Which excitation classes a density-matrix bound needs: silicon tetrafluoride (SiF₄) with Si–F1 at 1.9 Å, (8e, 8o)

The model geometry is Td, with these bond lengths in Å: each Si–F 1.57. From there Si–F1 is set to 1.9 Å, the pieces moving rigidly. H is the Coulomb Hamiltonian of 8 electrons in the 8 natural orbitals of a ¹A′ CASSCF/6-31G solution, with 21 inner orbitals (14 a′, 7 a″) kept full. This finite model is defined by its integrals in double precision, and its lower bounds say nothing about the continuum.

Orbitals (Cs labels; main atomic weights; outer means beyond the valence shells):
1 (a′): σ(Si–F); F2/F3/F4 2p 71%, Si 3s 24%
2 (a′): σ(Si–F2); F2 2p 56%, F3/F4 2p 29%
3 (a″): σ(Si–F3, Si–F4); F3/F4 2p 85%, Si 3p 10%
4 (a′): σ(Si–F1); F1 2p 78%, Si 3p 11%
5 (a′): σ*(Si–F1); Si 3s 44%, F1 2p 17%, Si 3p 14%, non-valence 11%
6 (a′), 7 (a′), 8 (a″): partly outer

The determinant Φ with occupations |22220000⟩ lies at −686.6890 hartree. E is H's lowest singlet eigenvalue, in millihartree (mEh) from there, and −E will be called the correlation energy. If operators are sorted by whether each index is filled or empty in Φ, which classes tighten the lower bound?

Energy bounds are rounded outwards (lower ones down, upper ones up). The gaps and percentages that follow come from the printed numbers.

⟨H⟩ is linear in the one- and two-electron density matrices (the moments), so its minimum under conditions that every state obeys is a lower bound, here certified in interval arithmetic. The minimizing moments are called the optimum. With annihilators a, occupations n = a†a and their total N, ⟨B†B⟩ ≥ 0 for any linear combination B of monomials aa (D), a†a† (Q) or a†a (G). For aaa (T1) or a†aa (T2), the three-electron terms cancel in ⟨B†B + BB†⟩ ≥ 0. The moments are spin-invariant, and obey the sum rules ⟨X(N − 8)⟩ = ⟨XS_z⟩ = 0 for X = 1 or a†a.

Full CI (924 ¹A′ functions) gives a state Ψ with the leading weights |22220000⟩ 0.959, |22202000⟩ 0.016, |22201100⟩ 0.0027, |11220110⟩ 0.0017, |12120101⟩ 0.0017, |11221010⟩ 0.0014 and occupations 1.988, 1.984, 1.984, 1.961, 0.044, 0.016, 0.012, 0.012. Ψ proves E ≤ −79.6859 and is numerically exact, so a lower bound's gap to that is its own slack. DQG gives E ≥ −81.672 in 0.9 s, a gap of 1.9861 mEh, or 2.5% of the correlation energy.

Write o for an annihilator on the filled orbitals 1, 2, 3 and 4, and v for one on the empty 5, 6, 7 and 8. The column Φ has ⟨B†B⟩, or ⟨B†B + BB†⟩, in Φ for a monomial B on distinct spin orbitals. Moments are uncertified. Barring one class of monomials from the B of DQG gives:
class | monomials | Φ | E ≥ without it | factor on the gap
oo (D) | C(8,2) = 28 | 1 | −84.03 | ×2.19
ov (D) | 8×8 = 64 | 0 | −82.97 | ×1.65
vv (D) | C(8,2) = 28 | 0 | −84.33 | ×2.34
o†o† (Q) | C(8,2) = 28 | 0 | −82.19 | ×1.26
o†v† (Q) | 8×8 = 64 | 0 | −82.02 | ×1.18
v†v† (Q) | C(8,2) = 28 | 1 | −82.09 | ×1.21
o†o (G) | 8×8 = 64 | 0 | −83.49 | ×1.92
o†v (G) | 8×8 = 64 | 0 | −96.85 | ×8.64
v†o (G) | 8×8 = 64 | 1 | −96.59 | ×8.51
v†v (G) | 8×8 = 64 | 0 | −84.90 | ×2.63

Without vv, the optimum violates D, for example on orbitals 4 [σ(Si–F1)], 5 [σ*(Si–F1)] and 6 [partly outer]. Take B₁ = a₄↓a₄↑, B₂ = a₅↓a₅↑ and B₃ = a₆↓a₆↑.
rounded mean of | Ψ | optimum
B₁†B₁ = n₄↑n₄↓ | 0.9800 | 0.9794
B₂†B₂ = n₅↑n₅↓ | 0.0172 | 0.0168
B₃†B₃ = n₆↑n₆↓ | 0.0021 | 0.0030
B₁†B₂ = a†₄↑a†₄↓a₅↓a₅↑ | −0.1248 | −0.1296
B₁†B₃ = a†₄↑a†₄↓a₆↓a₆↑ | −0.0140 | −0.0235
B₂†B₃ = a†₅↑a†₅↓a₆↓a₆↑ | 0.0030 | 0.0001
For B = B₁ + 6B₂ + 4B₃, the last column gives ⟨B†B⟩ = 0.9794 + 36×0.0168 + 16×0.0030 − 12×0.1296 − 8×0.0235 + 48×0.0001 = −0.1062, against 0.1672 in Ψ.

Without o†o†, the optimum violates Q, for example on orbitals 2 [σ(Si–F2)], 4 [σ(Si–F1)] and 5 [σ*(Si–F1)]. Take B₁ = a†₅↑a†₅↓, B₂ = a†₄↑a†₄↓ and B₃ = a†₂↑a†₂↓.
rounded mean of | Ψ | optimum
B₁†B₁ = (1−n₅↑)(1−n₅↓) = 1 − n₅↑ − n₅↓ + n₅↑n₅↓ | 0.9728 | 0.9711
B₂†B₂ = (1−n₄↑)(1−n₄↓) = 1 − n₄↑ − n₄↓ + n₄↑n₄↓ | 0.0190 | 0.0178
B₃†B₃ = (1−n₂↑)(1−n₂↓) = 1 − n₂↑ − n₂↓ + n₂↑n₂↓ | 0.0047 | 0.0051
B₁†B₂ = a₅↓a₅↑a†₄↑a†₄↓ = a†₄↑a†₄↓a₅↓a₅↑ | −0.1248 | −0.1268
B₁†B₃ = a₅↓a₅↑a†₂↑a†₂↓ = a†₂↑a†₂↓a₅↓a₅↑ | −0.0193 | −0.0194
B₂†B₃ = a₄↓a₄↑a†₂↑a†₂↓ = a†₂↑a†₂↓a₄↓a₄↑ | 0.0012 | −0.0024
For B = B₁ + 6B₂ + 4B₃, the last column gives ⟨B†B⟩ = 0.9711 + 36×0.0178 + 16×0.0051 − 12×0.1268 − 8×0.0194 − 48×0.0024 = −0.0985, against 0.1376 in Ψ.

Without o†v, the optimum violates G, for example on orbitals 2 [σ(Si–F2)], 3 [σ(Si–F3, Si–F4)] and 7, 8 [partly outer]. Take B₁ = a†₇↑a₃↑, B₂ = a†₂↑a₈↑ and B₃ = a†₂↓a₈↓.
rounded mean of | Ψ | optimum
B₁†B₁ = n₃↑(1−n₇↑) = n₃↑ − n₃↑n₇↑ | 0.987 | 0.990
B₂†B₂ = (1−n₂↑)n₈↑ = n₈↑ − n₂↑n₈↑ | 0.001 | 0.008
B₃†B₃ = (1−n₂↓)n₈↓ = n₈↓ − n₂↓n₈↓ | 0.001 | 0.008
B₁†B₂ = a†₃↑a₇↑a†₂↑a₈↑ = −a†₂↑a†₃↑a₈↑a₇↑ | 0.000 | 0.080
B₁†B₃ = a†₃↑a₇↑a†₂↓a₈↓ = −a†₂↓a†₃↑a₈↓a₇↑ | 0.013 | 0.084
B₂†B₃ = a†₈↑a₂↑a†₂↓a₈↓ = −a†₂↓a†₈↑a₈↓a₂↑ | 0.000 | 0.000
For B = B₁ − 5B₂ − 5B₃, the last column gives ⟨B†B⟩ = 0.990 + 25×0.008 + 25×0.008 − 10×0.080 − 10×0.084 + 50×0.000 = −0.250, against 0.907 in Ψ.

Now add one three-index class to DQG. An eigenvalue is the least value of a condition's mean square over B with coefficients of norm 1, here at the DQG optimum (– if above −10⁻⁵).
class | monomials | Φ | eigenvalue | E ≥ | gap closed
ooo (T1) | C(8,3) = 56 | 1 | – | −81.672 | 0%
oov (T1) | C(8,2)×8 = 224 | 0 | −0.0020 | −81.076 | 30%
ovv (T1) | 8×C(8,2) = 224 | 0 | −0.0020 | −81.029 | 32%
vvv (T1) | C(8,3) = 56 | 1 | – | −81.672 | 0%
o†oo (T2) | 8×C(8,2) = 224 | 0 | −0.00084 | −81.624 | 2.4%
o†ov (T2) | 8×8×8 = 512 | 0 | −0.0016 | −81.035 | 32%
o†vv (T2) | 8×C(8,2) = 224 | 1 | – | −81.672 | 0%
v†oo (T2) | 8×C(8,2) = 224 | 1 | – | −81.672 | 0%
v†ov (T2) | 8×8×8 = 512 | 0 | −0.0019 | −80.933 | 37%
v†vv (T2) | 8×C(8,2) = 224 | 0 | −0.0015 | −81.469 | 10%

Within v†ov, the DQG optimum violates T2, for example on orbitals 4 [σ(Si–F1)], 5 [σ*(Si–F1)] and 6, 7 [partly outer]. Take B₁ = a†₇↑a₅↑a₄↑ and B₂ = a†₇↑a₆↑a₄↑ (braces are anticommutators).
rounded mean of | Ψ | DQG
{B₁†, B₁} = n₄↑n₅↑(1−n₇↑) + (1−n₄↑)(1−n₅↑)n₇↑ = n₇↑ + n₄↑n₅↑ − n₄↑n₇↑ − n₅↑n₇↑ | 0.0048 | 0.0056
{B₂†, B₂} = n₄↑n₆↑(1−n₇↑) + (1−n₄↑)(1−n₆↑)n₇↑ | 0.0062 | 0.0047
{B₁†, B₂} = [n₄↑(1−n₇↑) − (1−n₄↑)n₇↑]a†₅↑a₆↑ = (n₄↑ − n₇↑)a†₅↑a₆↑ | 0.0052 | 0.0056
In the last column the cross term's size exceeds the Cauchy–Schwarz limit √(0.0056×0.0047) = 0.0051. For B = B₁ − B₂, ⟨B†B + BB†⟩ = 0.0056 + 0.0047 − 2×0.0056 = −0.0009, against 0.0006 in Ψ. Alone, this 2×2 block gives E ≥ −81.667, closing 0.3% of the gap.

Two classes in the same B also bring their cross terms. The best six of the 21 pairs within T1 or T2:
pair | their separate shares | E ≥ | gap closed
o†vv with v†ov | 0% and 37% | −80.249 | 72%
ooo with ovv | 0% and 32% | −80.433 | 62%
o†ov with v†oo | 32% and 0% | −80.457 | 61%
oov with vvv | 30% and 0% | −80.490 | 60%
o†ov with v†ov | 32% and 37% | −80.680 | 50%
oov with ovv | 30% and 32% | −80.733 | 47%

Across o†vv and v†ov, the DQG optimum violates T2, for example on orbitals 1 [σ(Si–F)], 4 [σ(Si–F1)], 5 [σ*(Si–F1)] and 6 [partly outer]. Take B₁ = a†₁↑a₆↑a₅↑, B₂ = a†₆↓a₆↑a₄↓ and B₃ = a†₆↓a₅↑a₄↓.
rounded mean of | Ψ | DQG
{B₁†, B₁} = (1−n₁↑)n₅↑n₆↑ + n₁↑(1−n₅↑)(1−n₆↑) = n₁↑ − n₁↑n₅↑ − n₁↑n₆↑ + n₅↑n₆↑ | 0.96735 | 0.97103
{B₂†, B₂} = n₄↓n₆↑(1−n₆↓) + (1−n₄↓)(1−n₆↑)n₆↓ | 0.00586 | 0.00441
{B₃†, B₃} = n₄↓n₅↑(1−n₆↓) + (1−n₄↓)(1−n₅↑)n₆↓ | 0.00371 | 0.00361
{B₁†, B₂} = [n₆↑ + (1−n₆↑)]a†₅↑a†₆↓a₄↓a₁↑ = a†₅↑a†₆↓a₄↓a₁↑ | 0.00854 | 0.01649
{B₁†, B₃} = −[n₅↑ + (1−n₅↑)]a†₆↑a†₆↓a₄↓a₁↑ = −a†₆↑a†₆↓a₄↓a₁↑ | −0.00431 | −0.01796
{B₂†, B₃} = [n₄↓(1−n₆↓) − (1−n₄↓)n₆↓]a†₆↑a₅↑ = (n₄↓ − n₆↓)a†₆↑a₅↑ | 0.00413 | 0.00390
For B = B₁ − 17B₂ + 19B₃, the last column gives ⟨B†B + BB†⟩ = 0.97103 + 289×0.00441 + 361×0.00361 − 34×0.01649 − 38×0.01796 − 646×0.00390 = −0.21381, against 0.87808 in Ψ. Alone, this 3×3 block gives E ≥ −81.642, closing 1.5% of the gap.

Across ooo and ovv, the DQG optimum violates T1, for example on orbitals 1 [σ(Si–F)], 2 [σ(Si–F2)], 3 [σ(Si–F3, Si–F4)], 4 [σ(Si–F1)], 5 [σ*(Si–F1)] and 6, 7, 8 [partly outer]. Take B₁ = a₄↓a₄↑a₁↑, B₂ = a₈↑a₆↓a₃↑, B₃ = a₇↑a₆↓a₂↑ and B₄ = a₆↓a₅↑a₁↑, with {B₁†, B₂} = {B₁†, B₃} = 0.
rounded mean of | Ψ | DQG
{B₁†, B₁} = n₁↑n₄↑n₄↓ + (1−n₁↑)(1−n₄↑)(1−n₄↓) = 1 − n₁↑ − n₄↑ − n₄↓ + n₁↑n₄↑ + n₁↑n₄↓ + n₄↑n₄↓ | 0.9745 | 0.9787
{B₂†, B₂} = n₃↑n₆↓n₈↑ + (1−n₃↑)(1−n₆↓)(1−n₈↑) | 0.0042 | 0.0035
{B₃†, B₃} = n₂↑n₆↓n₇↑ + (1−n₂↑)(1−n₆↓)(1−n₇↑) | 0.0042 | 0.0035
{B₄†, B₄} = n₁↑n₅↑n₆↓ + (1−n₁↑)(1−n₅↑)(1−n₆↓) | 0.0056 | 0.0021
{B₁†, B₄} = [n₁↑ + (1−n₁↑)]a†₄↑a†₄↓a₆↓a₅↑ = a†₄↑a†₄↓a₆↓a₅↑ | 0.0371 | 0.0361
{B₂†, B₃} = [n₆↓ + (1−n₆↓)]a†₃↑a†₈↑a₇↑a₂↑ = a†₃↑a†₈↑a₇↑a₂↑ | 0.0010 | 0.0005
{B₂†, B₄} = −[n₆↓ + (1−n₆↓)]a†₃↑a†₈↑a₅↑a₁↑ = −a†₃↑a†₈↑a₅↑a₁↑ | −0.0015 | −0.0018
{B₃†, B₄} = −[n₆↓ + (1−n₆↓)]a†₂↑a†₇↑a₅↑a₁↑ = −a†₂↑a†₇↑a₅↑a₁↑ | 0.0015 | 0.0018
For B = B₁ − 8B₂ + 8B₃ − 18B₄, the last column gives ⟨B†B + BB†⟩ = 0.9787 + 64×0.0035 + 64×0.0035 + 324×0.0021 − 36×0.0361 − 128×0.0005 − 288×0.0018 − 288×0.0018 = −0.2933, against 0.9989 in Ψ. Alone, this 4×4 block gives E ≥ −81.661, closing 0.6% of the gap.

From the best pair, classes are added according to the eigenvalue that they expose at the last optimum.
added | eigenvalue | spin-adapted operators | E ≥ | gap over −E | DQG gap closed | seconds
o†vv, v†ov | −0.0037 | 280 | −80.249 | 0.71% | 72% | 1.8
o†ov | −0.00023 | 472 | −80.022 | 0.42% | 83% | 3.1
o†oo | −0.00011 | 560 | −79.8368 | 0.19% | 92% | 4.4
v†vv | −0.00003 | 648 | −79.7764 | 0.11% | 95% | 7.3
v†oo | −0.00002 | 736 | −79.6954 | 0.012% | 99.5% | 8.4
ooo, oov, ovv, vvv | not calculated | 960 | −79.6953 | 0.012% | 99.5% | 9.8

With 29% of the operators, o†vv and v†ov bring 72% of what all of T1 and T2 bring.